Weighted clusters for the spin-1 Heisenberg model on the pendant-spin face-centred cubic lattice, J = (0.8, 1)

Spins 1 sit on the infinite face-centred cubic lattice with one extra site hanging from every site. Its 3D cell has two sites (A, B), and A(1,0,0) is A shifted by (1,0,0) cells. Each cell's seven bonds form two symmetry classes:
class 1, J₁ = 0.8: A–A(1,0,0), A–A(0,1,0), A–A(0,0,1), A–A(1,−1,0), A–A(1,0,1), A–A(0,1,1) (making a connected net)
class 2, J₂ = 1: A–B (to the pendant sites, making dimers)
H = Σ J Sᵢ·Sⱼ counts each bond once, with ħ = 1. Bound the ground-state energy per site, e.

Bounds are rounded outwards (lower ones down, upper ones up), and a tiny safety margin can shift even round values. Unless stated otherwise, gaps and percentages come from the printed numbers.

Let c₁, c₂ be the means of ⟨S·S⟩ over each class. Then e = 2.4 c₁ + 0.5 c₂. Adding angular momenta shows c₂ ≥ −2 on a bond and 6c₁ ≥ −4 on a tetrahedron (A, A(1,0,0), A(0,1,0), A(0,0,−1)). Multiplying by 0.5 and 0.4 and summing gives e ≥ −2.6000.

Any state bounds e from above. These repeat a unit along the given cell vectors, perhaps with commuting or disjoint gates on top, so that interval arithmetic can evaluate them on the infinite lattice.
optimized unit | repeated by | e ≤
four unentangled spins | (1,0,0) (1,−1,1) (0,1,1) | −1.3 + 10⁻⁶
four spins with 14 commuting gates exp(−iθSᶻSᶻ), one a bond, in local axes | (1,0,0) (1,−1,1) (0,1,1) | −1.5228
two 10-site clusters | (2,−1,−1) (1,0,2) (0,2,0) | −1.4659
two 10-site clusters joined by three 3-site gates | (2,−1,−1) (1,0,2) (0,2,0) | −1.4882

For Anderson's cluster bound, spread one cell's total couplings, 4.8 for c₁ and 1 for c₂, over the matching terms in a cluster, to make an operator W. Averaged over its symmetry copies, ⟨W⟩ = 2e in the ground state, so e ≥ λ/2 for its lowest eigenvalue λ. The weights can be tuned, and other terms added with weights that cancel over equivalent places, since neither changes that average. These are six of 29 clusters tried with tuned weights, each the best trade-off of bound and simplicity in its size range, except V, picked as a weaker contrast:
I, a class-2 bond with two of its twelve neighbours: A, B, A(0,1,1), A(0,−1,−1)
II, a class-1 tetrahedron with one of its 28 neighbours: A, A(1,0,0), A(0,1,0), A(0,0,−1), B(1,0,0)
III, a class-1 bond with five of its 20 neighbours: A, A(1,0,0), B, A(0,1,0), A(0,0,−1), A(1,−1,0), A(1,0,1)
IV, a class-1 bond with six of its 20 neighbours: A, A(1,0,0), B, B(1,0,0), A(0,1,0), A(0,0,−1), A(1,−1,0), A(1,0,1)
V, a class-1 tetrahedron with four of its 28 neighbours: A, A(1,0,0), A(0,1,0), A(0,0,−1), B, B(1,0,0), B(0,1,0), B(0,0,−1)
VI, a class-1 bond with seven of its 20 neighbours: A, A(1,0,0), B, A(0,1,1), A(0,−1,−1), A(0,1,0), A(0,0,−1), A(1,−1,0), A(1,0,1)

The table has certified lower bounds on e, with the number of free weights in brackets. The gap is from a row's best bound to the best trial state's energy, relative to that energy's magnitude, 1.5228.
cluster | sites | bonds by class | equal weights | tuned weights | added pair terms | added four-site terms | gap | seconds
I | 4 | 2+1 | −3.9766 | none free | none free | none free | 161% | <0.1
II | 5 | 6+1 | −2.2001 | −2.0847 (1) | −2.0847 (2) | none free | 37% | 0.1
III | 7 | 11+1 | −2.2174 | −1.9720 (3) | −1.9603 (8) | −1.9045 (16) | 25% | 0.5
IV | 8 | 11+2 | −2.0880 | −1.9680 (2) | −1.9336 (6) | −1.8624 (11) | 22% | 1
V | 8 | 6+4 | −2.0593 | none free | none free | none free | 35% | <0.1
VI | 9 | 17+1 | −2.4536 | −1.9317 (5) | −1.9117 (18) | not run | 26% | 2
On IV, tuned weights close 21% of the gap from −2.0880, added pair terms 6.1% and added four-site terms 13%. The 7 sites of III beat the 8 of V by 0.1548.

Number the sites of VI from 1 to 9. Each row's terms share its weight evenly.
for | terms | equal weight | mean in a ground state of that W | tuned weight
c₁ | 1–2 | 24/85 | 0.000 | 0.741
c₁ | 1–4, 1–5 | 48/85 | 0.000 | 0.381
c₁ | 1–6, 1–7, 1–8, 1–9 | 96/85 | 0.000 | 1.988
c₁ | 2–6, 2–7, 2–8, 2–9 | 96/85 | −0.762 | 0.978
c₁ | 4–6, 4–9, 5–7, 5–8 | 96/85 | −1.469 | 0.255
c₁ | 6–7, 8–9 | 48/85 | −0.685 | 0.457
c₂ | 1–3 | 1 | −2.000 | 1
Equal weights let c₁ be −1.469 on 4–6 but 0.000 on the equivalent 1–4. Tuning gives these two terms the weights 0.064 and 0.19, and both means become −0.484 in a mixture of the tuned W's lowest states. For total Sᶻ = 2, 3, 4, 5, 6, W's lowest levels are −3.8640, −3.8640, −3.8640, −3.8622, −3.6150, and no other sector goes below the least of them. With these rounded weights, interval Cholesky factorization proves W ≥ −3.8640, so e ≥ −1.9320. The table's −1.9317 comes from a separate certificate, with the weights tuned to seven decimals.

That optimum still tells apart operators that the lattice makes equivalent. Added terms equalize the sets (a), (b) and (c) in turn, each the best of up to four tried, using nine of the 13 further free weights.
set | added terms | mean just before its turn | weight
(a) | (S·S)² on 2–3 | 1.208 | 0.06
(a) | (S·S)² on 3–4, 3–5 | 1.055 | −0.058
(a) | (S·S)² on 3–6, 3–7, 3–8, 3–9 | 1.140 | −0.002
(b) | S·S on 2–3 | 0.397 | −0.146
(b) | S·S on 3–4, 3–5 | 0.471 | 0.227
(b) | S·S on 3–6, 3–7, 3–8, 3–9 | 0.391 | −0.081
(c) | (S·S)² on 1–2 | 1.680 | 0.022
(c) | (S·S)² on 1–4, 1–5 | 1.593 | −0.072
(c) | (S·S)² on 1–6, 1–7, 1–8, 1–9 | 1.606 | −0.033
(c) | (S·S)² on 2–6, 2–7, 2–8, 2–9 | 1.610 | 0.064
(c) | (S·S)² on 4–6, 4–9, 5–7, 5–8 | 1.600 | −0.011
(c) | (S·S)² on 6–7, 8–9 | 2.096 | 0.03
The seven earlier weights are now 0.68, 0.491, 1.871, 1.08, 0.183, 0.495, 1. With this rounding, W ≥ −3.8297, so e ≥ −1.9149, a gain of 0.0171. With unrounded weights, the three steps bring 47.4%, 22.5% and 30.1% of the gain. The table's −1.9117 comes from a separate certificate, with all 18 free weights tuned to seven decimals.

The best lower bound is the table's entry for IV with added four-site terms, whose certificate isn't printed. So −1.8624 ≤ e ≤ −1.5228, which is 0.2228 to 0.5624 below the unentangled state's −1.3.
uncertified mean | optimum of cluster IV | best trial state | difference × coefficient in e
c₁ | −0.4482 | −0.3563 | 0.2206
c₂ | −1.5732 | −1.3353 | 0.1190
The last column adds up to 0.3396, which is cluster IV's gap.

Retuning cluster IV, without added terms, at other values of J₁ gives these bounds, beside its uncertified means:
J₁ | e ≥ | c₁ | c₂
0.2 | −1.1419 | −0.36 | −1.85
0.4 | −1.3874 | −0.45 | −1.70
0.6 | −1.6688 | −0.49 | −1.59
1 | −2.2781 | −0.52 | −1.41
1.2 | −2.5956 | −0.53 | −1.34
1.6 | −3.2463 | −0.55 | −1.22
Used as a trial state at another J₁, the original ground state has energy e + (3c₁)(J₁ − 0.8), which can't be below that row's bound. Since e ≤ −1.5228, J₁ = 1.6 gives c₁ ≥ (−3.2463 + 1.5228)/2.4 ≥ −0.719 and J₁ = 0.2 gives c₁ ≤ (−1.1419 + 1.5228)/(−1.8) ≤ −0.211.